Ground-state bootstrap of coupled anharmonic modes

On the whole of ℝ², with ħ = 1, H = 0.5p_x² + p_y² + V and
  V = 0.5x⁴ − y² + 0.5y⁴ + 0.1x²y² − 2xy.
Bound the ground energy E₀ on both sides.

Bounds, including derived ones, are rounded outwards (lower ones down, upper ones up). Widths, growth factors and percentages come from the printed numbers, and keep two significant digits.

The ground state is invariant under (x, y) → (−x, −y). The partial derivatives of V are
  V_x = 2x³ + 0.2xy² − 2y
  V_y = 0.2x²y + 2y³ − 2x − 2y
Stationarity, ⟨[H, O]⟩ = 0, gives
  O = xp_x: ⟨p_x²⟩ = 2⟨x⁴⟩ + 0.2⟨x²y²⟩ − 2⟨xy⟩
  O = yp_y: ⟨p_y²⟩ = 0.1⟨x²y²⟩ + ⟨y⁴⟩ − ⟨xy⟩ − ⟨y²⟩
  O = 2xp_y − yp_x: −1.6⟨x³y⟩ + 3.8⟨xy³⟩ − 4⟨x²⟩ − 4⟨xy⟩ + 2⟨y²⟩ = 0
So E₀ = ⟨ε⟩, with ε = 1.5x⁴ + 0.3x²y² + 1.5y⁴ − 4xy − 2y².

Every state has ⟨O†O⟩ ≥ 0, and the ground state also has ⟨O†[H, O]⟩ ≥ 0, as O cannot lower its energy. For O = ∂_x + W, with a polynomial W, these are ⟨P⟩ ≥ 0 and ⟨N⟩ ≥ 0, where
  P = xV_x + W² − W_x, N = ½V_xx − 2WV_x + 0.5W_x² + W_y², and likewise in the other variables, with their own ⟨p²⟩ from above as the first term of P.

From below:
  O = ∂_x + 1.2x − 0.7y: P₁ = 2x⁴ + 0.2x²y² + 1.44x² − 3.68xy + 0.49y² − 1.2
  O = ∂_y − 0.7x + 0.7y: P₂ = 0.1x²y² + y⁴ + 0.49x² − 1.98xy − 0.51y² − 0.7
  ε − 0.5P₁ − P₂ = 0.5x⁴ + 0.1x²y² + 0.5y⁴ − 1.21x² − 0.18xy − 1.735y² + 1.3
This equals −1.05 + Σ vᵀGv, where the positive pivots of G's Gaussian elimination show that it is a sum of squares:
  v = (y², x², 1), G = [0.5, 0.05, −0.906; 0.05, 0.5, −0.66; −0.906, −0.66, 2.35], pivots ≈ 0.50, 0.50, 0.053
  v = (y, x), G = [0.077, −0.09; −0.09, 0.11], pivots ≈ 0.077, 0.0048
Hence E₀ ≥ −1.05.

From above:
  O = ∂_x + 2.17x − 0.282y: N₃ = −8.68x⁴ + 1.128x³y − 0.868x²y² + 0.1128xy³ + 3x² + 8.68xy − 1.028y² + 2.433974
  O = ∂_y − 0.282x + 1.2y: N₄ = 0.1128x³y − 0.48x²y² + 1.128xy³ − 4.8y⁴ − 1.028x² + 3.672xy + 7.8y² + 0.479762
  −ε − 0.22N₃ − 0.4N₄ = 0.4096x⁴ − 0.29328x³y + 0.08296x²y² − 0.476016xy³ + 0.42y⁴ − 0.2488x² + 0.6216xy − 0.89384y² − 0.72737908
This equals −1.45 + vᵀGv:
  v = (y², xy, x², 1), G = [0.42, −0.238008, −0.1, −0.44692; −0.238008, 0.28296, −0.14664, 0.3108; −0.1, −0.14664, 0.4096, −0.1244; −0.44692, 0.3108, −0.1244, 0.72262092], pivots ≈ 0.42, 0.15, 0.11, 0.0086
Hence E₀ ≤ 1.45.

Give weight 1 to x and y and weight 2 to each momentum. Both conditions, for all O up to a total weight, and stationarity, for products of two such O, form a semidefinite program in the moments. Its least and greatest ⟨H⟩ bound E₀, and its duals are checked exactly. The width between the bounds is relative to the zero-point energy, E₀ − min V ≈ 2.66.

constraints | free moments | lower | upper | width | seconds
⟨V⟩ with position moments only | 8 | −2.1983 | none | — | 0.01
weight 2, without ⟨O†[H, O]⟩ ≥ 0 | 7 | −0.94 | none | — | 0.02
weight 2 (8 operators) | 7 | −0.94 | 1.01 | 0.73 | 0.04
weight 3 (16 operators) | 15 | 0.399 | 0.76 | 0.14 | 0.07
weight 4 (30 operators) | 24 | 0.4567 | 0.539 | 0.031 | 0.1
weight 5 (50 operators) | 39 | 0.458016 | 0.45847 | 1.7×10⁻⁴ | 0.6
weight 6 (80 operators) | 55 | 0.45803454 | 0.45803540 | 3.2×10⁻⁷ | 2

Trial states give E₀ ≤ 0.72 (Hartree product) and E₀ ≤ 0.45803484 (44 oscillator states a variable). The bootstrap's upper bound passes the first at weight 4.

With constraints left out at weight 5, each bound's distance from the opposite end of the best interval, [0.45803454, 0.45803484], grows by the factor in brackets:

restriction | lower | upper
no product of two momenta | 0.45741 (×33) | 0.545 (×200)
⟨O†[H, O]⟩ ≥ 0 only to weight 4, stationarity kept | 0.4567 (×71) | 0.539 (×190)
⟨O†O⟩ only to weight 4 | 0.45789 (×7.7) | 0.470 (×27)
no O of weight 5 acts on x | 0.45760 (×23) | 0.518 (×140)
no O of weight 5 acts on y | 0.45704 (×53) | 0.512 (×120)

The same constraints bound other means. The further columns are uncertified.

mean of | certified at weight 5 | a loose optimum at weight 2, without ⟨O†[H, O]⟩ ≥ 0 | Hartree product state
x² | [0.59865, 0.59906] | 1.09 | 0.67
y² | [0.96057, 0.96112] | 1.73 | 1.06
xy | [0.48177, 0.48232] | 1.08 | 0.51
x⁴ | [0.80687, 0.80765] | 1.19 | 0.94
p_x² | [0.78847, 0.78910] | 0.60 | 0.99

The covariance of x and y is in [0.48177, 0.48232], so they are correlated. A Gaussian with variances 0.24 and 0.34, centred at (−0.66, −0.84), gives E₀ ≤ 0.810, above the best upper bound by 13% of the zero-point energy. The harmonic approximation min V + ½Σω, with min V ≈ −2.198 and ω ≈ 2.53, 4.14, gives 1.137, which is provably too high.